Twelve s and d bosons between the U(5), O(6) and SU(3) limits: the lowest L = 0 level

In the interacting boson model of a nucleus, twelve bosons occupy one s and five d states. With n_d the number of d bosons, d̃_m = (−1)^m d_(−m) and T_k = [d† × d̃] coupled to rank k,
H = 40 n_d − Q·Q − T₄·T₄, Q = d†s + s†d̃ − 0.8 (√7/2) T₂,
in units of the quadrupole strength. Bound E, the lowest energy with angular momentum L = 0.

After allowing for any numerical error, bounds are rounded outwards (lower ones down, upper ones up), and gaps come from the printed numbers. In the pair matrices, diagonal elements are rounded down, and the others away from zero.

Q = 0.2 Q′ + 0.8 Q″ mixes generators of O(6) and SU(3), so Q·Q = 0.2 Q′·Q′ + 0.8 Q″·Q″ − 0.28 T₂·T₂. In the labels σ of O(6) and τ of O(5), Q′·Q′ = σ(σ + 4) − τ(τ + 3), while Q″·Q″ = C/2 − 3L(L + 1)/8 with the SU(3) Casimir C = λ² + μ² + λμ + 3λ + 3μ, and T₂·T₂ = [4n_d(n_d + 5) − 4τ(τ + 3) + L(L + 1)]/14. Also T₄·T₄ = 18n_d(n_d + 5)/35 − [3τ(τ + 3) + L(L + 1)]/14. So at L = 0, H = f − 0.2 σ(σ + 4) − 0.4 C, with f = (1324/35) n_d − (76/175) n_d² + (117/350) τ(τ + 3), and E is at least the sum of the parts' minima. This L allows τ = 0, 3, 6, 9, 12 with n_d = τ, τ + 2, …, and f is least at n_d = 0, τ = 0. With σ ≤ 12 and C ≤ 24·27 (at λ = 24, μ = 0), E ≥ 0 − 38.4 − 259.2 ≥ −297.60. The first two parts both conserve τ, and together are tridiagonal in n_d, since σ(σ + 4) = 12·16 − P†P with P = d̃·d̃ − s². At τ = 0 the diagonal is (−12, 55.52, 21484/175, 33204/175, 44876/175, 2260/7, 68076/175) and the off-diagonal −0.2·(√1320, √2520, √3024, √2640, √1560, √360), with no eigenvalue below −12.79. Next, τ = 3 has none below 90.65, τ = 6 none below 196.37 and τ = 9 none below 304.01, nor does the remaining τ. So E ≥ −12.79 − 259.2 ≥ −271.99.

H is also a sum over 66 pairs, once one-body terms are shared among 11 partners. On the pair states (s², d²) of spin 0, (sd, d²) of spin 2 and d² of spin 4, the pair Hamiltonian, rounded so that its lowest eigenvalues can only fall, is [−0.9091, −4.4722; −4.4722, 0.72], [0.8254, 2.9934; 2.9934, 6.0114] and 5.8914, with lowest eigenvalues ≥ −4.6404, −0.542 and 5.8914. So E ≥ 66·(−4.6404) ≥ −306.27. Fixing ⟨L·L⟩ = 0 gives −160.47. That optimum is no state, since its unrounded moments give ⟨|d†s − s†d̃|²⟩ ≈ −110 and ⟨T₃·T₃⟩ ≈ −12.

Squares of one-body operators can't be negative, so they can be subtracted from H first, as can any multiple of L·L, which vanishes in this sector. The best choice, rounded, is O₁†·O₁ + 0.794 L·L, with O₁ = −0.51 d†s + 0.96 s†d̃ + 0.34 (√7/2) T₂. The pair matrices become [−1.1456, −2.2826; −2.2826, 8.7728], [−1.0098, 2.7071; 2.7071, 9.7916] and −1.6467, with lowest eigenvalues ≥ −1.6457, −1.6503 and −1.6467. So E ≥ 66·(−1.6503) ≥ −108.92. Unrounded, the bound is −108.72. Reoptimized, it falls to −128.46 without the squares of rank 2, while any other one kind can be left out to these digits.

The lowest L = 0 states of the three symmetry limits, and diagonalization (358 states), give upper bounds. The relaxations' moments are uncertified.
source | bound on E | ⟨n_d⟩ | ⟨n_d²⟩ | ⟨Q·Q⟩ | ⟨T₄·T₄⟩
U(5) vibrator | ≤ −59.99 | 0 | 0 | 60.00 | 0
O(6) γ-soft rotor | ≤ −34.45 | 5.08 | 29.19 | 209.46 | 28.07
SU(3) rotor | ≤ −26.45 | 7.65 | 61.46 | 284.38 | 48.16
diagonalization | ≤ −103.78 | 2.60 | 10.59 | 196.47 | 11.45
with squares (30 ms) | ≥ −108.72 | 2.81 | 12.38 | 207.93 | 13.25
pairs and L·L (20 ms) | ≥ −160.47 | 2.44 | 29.25 | 231.43 | 26.53
So −108.72 ≤ E ≤ −103.78, with the lower bound from the unrounded squares, which aren't printed. Relative to the quadrupole energy 196.47, the gaps are 99% for the separate Casimirs, 86% for the tridiagonal bound, 29% for pairs with ⟨L·L⟩ fixed and 2.5% with squares.

Two lower bounds and the upper bound, for even L up to 8:
L | tridiagonal | with squares | E ≤
0 | −271.99 | −108.72 | −103.78
2 | −235.44 | −103.95 | −93.75
4 | −195.47 | −92.76 | −76.12
6 | −152.11 | −75.08 | −51.88
8 | −105.36 | −50.83 | −21.76
E(2) − E(0) lies between −0.17 and 14.97, so these bounds don't order the two.